How a potential on C3 polarizes the rest of 3-aminothiophene

3-Aminothiophene, C₄H₅NS, is the planar ring S–CH–C(NH₂)–CH–CH, numbered 1 to 5 in that order, with N6 on C3. The ring atoms lie on a circle in the yz plane, with z pointing from its centre to S1 and numbers increasing from +z towards +y, and outside bonds are radial (120° angles within substituents). It has S1–C2 = 1.73, C2–C3 = 1.40, C3–C4 = 1.43, C4–C5 = 1.38, C5–S1 = 1.71, C3–N6 = 1.38, C–H = 1.09 and N–H = 1.01 Å. Ĥ is the Coulomb Hamiltonian of 8 π electrons (44 more are frozen) in 6 orbitals: π₁² π₂² π₃² π₄² of Hartree–Fock (RHF) in cc-pVDZ, and the 2 virtual π combinations closest to the STO-3G space. Its rounded integrals define a finite-basis problem, not the continuum one. Energies are in Eh, with totals counted from E(RHF) = −606.337 Eh. The Fock levels are π₁ −0.537 (26% on C3), π₂ −0.448 (49% on N6), π₃ −0.327 (36% on C4), π₄ −0.277 (29% on C2), π₅ 0.228 (37% on C5) and π₆ 0.377 (43% on C3). Percentages are uncertified weights of orbitals on atoms and, below, of vectors in excitations i → a of the RHF determinant (only the largest are listed).

ψ is the lowest of 105 ¹A′ states (in Cs), with energy E₀. Let O_b be the number of π electrons on atom b, in Löwdin-orthogonalized projections of the valence STO-3G functions. Adding −εO_a to Ĥ, where a is C3, changes ⟨O_b⟩ by εR_b to first order. Bound R_b, first when b is C4. Bounds are rounded outwards. Widths are taken from the printed bounds; other table entries, intermediate steps and diagnostics use unrounded values.

As an exception, the self-response's ratio to the uncoupled one comes from the printed numbers. Its range is rounded outwards.

R_b = 2⟨f|K⁻¹|g⟩, where K = Ĥ − E₀, and f and g are the parts of O_aψ and O_bψ orthogonal to ψ. An untimed diagonalization, then verified, supplies ψ and the gap in K ⪰ Δ for each symmetry in which f has a part:
symmetry | states | lowest state | Δ | f consists of | ‖f‖ | ‖g‖ | ⟨f, g⟩
¹A′ | 104 | 51% π₄ → π₅ | 0.280 | 46% π₁ → π₆ and 26% π₄ → π₆ | 0.625 | 0.6045 | −0.1108

For any x and y, with residuals r = f − Kx and s = g − Ky, J = ⟨f, y⟩ + ⟨x, s⟩ is off by ⟨r|K⁻¹|s⟩. As ‖2K⁻¹ − 1/Δ‖ ≤ 1/Δ, R_b lies in 2J + (⟨r, s⟩ ± ‖r‖‖s‖)/Δ (Barnsley–Robinson). With x = y = 0 this is (−0.1108 ± 0.6250×0.6045)/0.280 ≈ [−1.75, 0.96]. Taking x = f/ω, with f's mean excitation energy ω = 0.576, and y likewise, gives −0.3768 + (−0.008575 ± 0.1257×0.1270)/0.280 ≈ [−0.47, −0.35]. Later rows make J stationary in larger spaces: the span of O_cψ over all atoms c, or excitations of the determinant. Widths are relative to the uncertified R_b = −0.407.
x and y | dimension | ms | 2J | centre shift | ± | R_b | relative width | R_a
x = y = 0 | 0 | 0.5 | 0 | −0.396 | 1.349 | [−1.75, 0.96] | 666% | [0.00, 2.80]
x ∝ f, y ∝ g | 1 | 0.6 | −0.377 | −0.031 | 0.057 | [−0.47, −0.35] | 29% | [1.35, 1.48]
span of all O_cψ | 5 | 1 | −0.377 | −0.0281 | 0.0445 | [−0.450, −0.360] | 22% | [1.378, 1.463]
singles | 8 | 0.8 | −0.405 | 0.005 | 0.295 | [−0.70, −0.10] | 147% | [1.26, 1.86]
up to doubles | 44 | 0.8 | −0.407 | 0.002 | 0.184 | [−0.59, −0.22] | 91% | [1.33, 1.71]
up to triples | 84 | 1 | −0.4065 | 0.0002 | 0.005 | [−0.412, −0.401] | 2.7% | [1.413, 1.427]

The 5 vectors made from the correlated ψ give an interval 4.1 times narrower than the 44 excitations of the determinant.

For all atoms, beside the uncertified sum over uncoupled RHF orbitals:
b | bonds from C3 | ⟨f, g⟩ | uncoupled | x ∝ f, y ∝ g | span of all O_cψ | up to triples | first of all the trial spaces to fix the sign
C3 | 0 | 0.3906 | 1.311 | [1.35, 1.48] | [1.378, 1.463] | [1.413, 1.427] | x ∝ f, y ∝ g
C2 | 1 | −0.2072 | −0.847 | [−0.92, −0.78] | [−0.900, −0.805] | [−0.862, −0.843] | x ∝ f, y ∝ g
C4 | 1 | −0.1108 | −0.256 | [−0.47, −0.35] | [−0.450, −0.360] | [−0.412, −0.401] | x ∝ f, y ∝ g
N6 | 1 | −0.0687 | −0.096 | [−0.202, −0.133] | [−0.180, −0.137] | [−0.168, −0.152] | x ∝ f, y ∝ g
S1 | 2 | −0.0087 | −0.131 | [−0.13, −0.01] | [−0.117, −0.026] | [−0.082, −0.059] | x ∝ f, y ∝ g
C5 | 2 | 0.0048 | 0.019 | [0.00, 0.12] | [0.028, 0.108] | [0.063, 0.076] | span of all O_cψ

Alternation of the sign with the number of bonds provably fails at S1. By the best bounds on R_a, the self-response is 1.07 to 1.09 times the uncoupled one.